Bose–Hubbard model on the breathing kagome lattice at fixed chemical potential: moment bootstrap

Each site of the infinite breathing kagome lattice (up and down triangles share corners) holds any number of bosons, n = b†b. A site has 2 up bonds and 2 down bonds.
H = −Σ_up (b_i†b_j + h.c.) − ½ Σ_down (b_i†b_j + h.c.) + Σ n_i(n_i − 1) + ½ Σ n_i.
Bound e, the lowest energy per site over all particle numbers.

Bounds and proved ranges are rounded outwards (lower ends down, upper ends up). Gaps come from the rounded bounds.

For a first lower bound, dropping (b_i − b_j)†(b_i − b_j) ≥ 0 from every bond leaves n(n − 1) − (5/2)n on each site. For n = 0, 1, 2, … this convex function starts 0, −5/2, −3, −3/2, 2, so e ≥ −3.

Trial states give the upper bounds −1.887 from a mean-field product with ⟨n⟩ = 1.45 and |⟨b⟩| = 1.17; −1.936 from a product of clusters of 3 sites.

The bootstrap works with the moments of a large periodic lattice's ground state, which stays a ground state when averaged over the space group, complex conjugation and the global phase. Let 1 be a neighbour of site 0 across an up bond and 2 be a neighbour across a down bond, and average over the choices. Then
e = ½⟨n⟩ + ⟨b†²b²⟩ − 2⟨b₀†b₁⟩ − ⟨b₀†b₂⟩.
Minimizing this under constraints that the ground state obeys gives a lower bound. For any operators O, the matrix ⟨O†O′⟩ is positive (positivity), and ⟨[H, O]⟩ = 0 (stationarity). As no O can lower the energy, the matrix G(O, O′) = ½⟨O†[H, O′] + O′†[H, O]⟩ is positive too (stability). For example,
G(b, b) = −½⟨n⟩ − 2⟨b†²b²⟩ + 2⟨b₀†b₁⟩ + ⟨b₀†b₂⟩
G(b†, b†) = 1/2 + (9/2)⟨n⟩ + 2⟨b†²b²⟩ − 2⟨b₀†b₁⟩ − ⟨b₀†b₂⟩
G(n, n) = 2⟨b₀†b₁⟩ + ⟨b₀†b₂⟩
G(b², b²) = −3⟨b†²b²⟩ − 4⟨b†³b³⟩ + 4⟨b₀†²b₀b₁⟩ + 2⟨b₀†²b₀b₂⟩
G(b†b², b†b²) = −(5/2)⟨b†²b²⟩ − (13/2)⟨b†³b³⟩ − 2⟨b†⁴b⁴⟩ + 4⟨b₀†²b₀b₁⟩ + 2⟨b₀†²b₀b₂⟩ + 2⟨b₀†³b₀²b₁⟩ + ⟨b₀†³b₀²b₂⟩
G(b†², b†²) = 6 + 36⟨n⟩ + 27⟨b†²b²⟩ + 4⟨b†³b³⟩ − 8⟨b₀†b₁⟩ − 4⟨b₀†b₂⟩ − 4⟨b₀†²b₀b₁⟩ − 2⟨b₀†²b₀b₂⟩
G(b, b†b²) = −(5/2)⟨b†²b²⟩ − 2⟨b†³b³⟩ + 2⟨b₀†²b₀b₁⟩ + ⟨b₀†²b₀b₂⟩

The first rung is positivity for the operators 1, b₀², b₀³, and b, b† and n on site 0 and its 4 neighbours. Later rungs add stationarity and stability, which grow with the moments in use, and these groups of operators with their adjoints (not counting any that the first rung has):
hops (8 operators): b_i†b_j, n_j on bonds at site 0
far (44 operators): b within three steps
two-step (28 operators): b_i†b_k for two-step paths that contain site 0, other than the hops
cubics (42 operators): b_i, n_i b_i, n_i b_j, b_i†b_j² on the hops' bonds
pairs (17 operators): b_i², b_i b_j there
quartics (25 operators): b_i†²b_i², b_i†²b_i b_j, n_i n_j there
integers: ⟨O†(n₀ − m)(n₀ − m − 1)O′⟩ is positive, for m = 0…3 and O of degree 2 or less
Each dual certificate is checked in interval arithmetic. Its residual is controlled by a priori bounds ⟨b†ᵏbᵏ⟩ ≤ 2.3, 3.4, 6.6, 14, … for k = 1, 2, …, which follow from G(bᵏ, bᵏ) ≥ 0.

Each row keeps the earlier constraints. Where there was a choice, the first column shows the gap that each candidate would leave, and the best was taken. Gaps to −1.936 are relative to the size of the best trial state's hopping energy, which is 4.19.
gap if added | added | moments | largest matrix | e ≥ | gap | seconds (other candidates excluded)
– | first rung | 11 | 6 | −3.063 | 27% | 0.03
– | stationarity and stability | 22 | 6 | −3.063 | 27% | 0.05
hops 4.8%, far 27%, two-step 7.6%, cubics 6.3%, pairs 27%, quartics 22%, integers 25% | hops | 114 | 14 | −2.137 | 4.8% | 0.1
far 4.8%, two-step 3.4%, cubics 3.4%, pairs 4.1%, quartics 3.3%, integers 4.8% | quartics | 283 | 39 | −2.073 | 3.3% | 0.2
far 3.2%, two-step 2.1%, cubics 2.9%, pairs 3.2%, integers 3.1% | two-step | 510 | 67 | −2.022 | 2.1% | 0.7
far 2.0%, cubics 1.8%, pairs 2.0%, integers 2.1% | cubics | 842 | 67 | −2.012 | 1.8% | 2
far 1.4%, pairs 1.8%, integers 1.8% | far | 1541 | 67 | −1.993 | 1.4% | 9
pairs 1.4%, integers 1.4% | pairs | 1541 | 67 | −1.993 | 1.4% | 10
– | integers | 1563 | 67 | −1.993 | 1.4% | 10
The last rung has 215 stationarity equations. Its gap is 3.4%* without quartics, 2.7% without stability, 1.9% without cubics, 1.8% without two-step, 1.8% without far, 1.6% without hops and still 1.4% without any one of stationarity, integers or pairs. An asterisk means that the solver stalled short of the optimum, and the entry is the best that was certified with those constraints or some of them.

Some optimal moments of the first and last rungs follow. They are uncertified, and quantities at an optimum use their unrounded values. Extremizing a moment on the last rung, with the energy held below the best trial state's, proves a range for it. A dash marks a first-rung moment that isn't in e, or a range that wasn't calculated.
moment | first rung | last rung | proved range
⟨n⟩ | 1.75 | 1.49 | 1.41 to 1.56
⟨b†²b²⟩ | 1.31 | 1.52 | 1.34 to 1.66
⟨b₀†b₁⟩ | 1.75 | 1.43 | 1.34 to 1.49
⟨b₀†b₂⟩ | 1.750 | 1.393 | –
⟨n₀n₁⟩ | – | 2.051 | –
⟨b†³b³⟩ | – | 1.029 | –
At the last optimum, G(b, b†b²)² ≤ G(b, b) G(b†b², b†b²) reads 0.728² ≤ 0.476 × 2.99. The density is strictly between 1 and 2, which excludes a Mott insulator of integer filling. Maximizing e under the same constraints, with no trial state, gives e ≤ −0.417. In all, −1.993 ≤ e ≤ −1.936. Fitted to the last rung's moments, the operator A ≈ b₀ + 0.27n₀b₀ − 0.44 Σ_up b_j − 0.19 Σ_down b_j + 0.017n₀ Σ_up b_j + 0.011n₀ Σ_down b_j − 0.054 Σ_up n_j b_j − 0.0056 Σ_down n_j b_j has ⟨A†A⟩ = 0.00044 before rounding, against 1.5 for its first term alone, so its square is a nearly tight constraint.

With stationarity, stability, hops, quartics and two-step added, at other chemical potentials:
coefficient of Σ n | e ≥ | trial state's e | ⟨n⟩
3/2 | −0.793 | −0.731 | 0.69 to 1.06
1 | −1.340 | −1.266 | 0.94 to 1.33
0 | −2.836 | −2.737 | 1.48 to 1.87
−1/2 | −3.79 | −3.67 | 1.75 to 2.13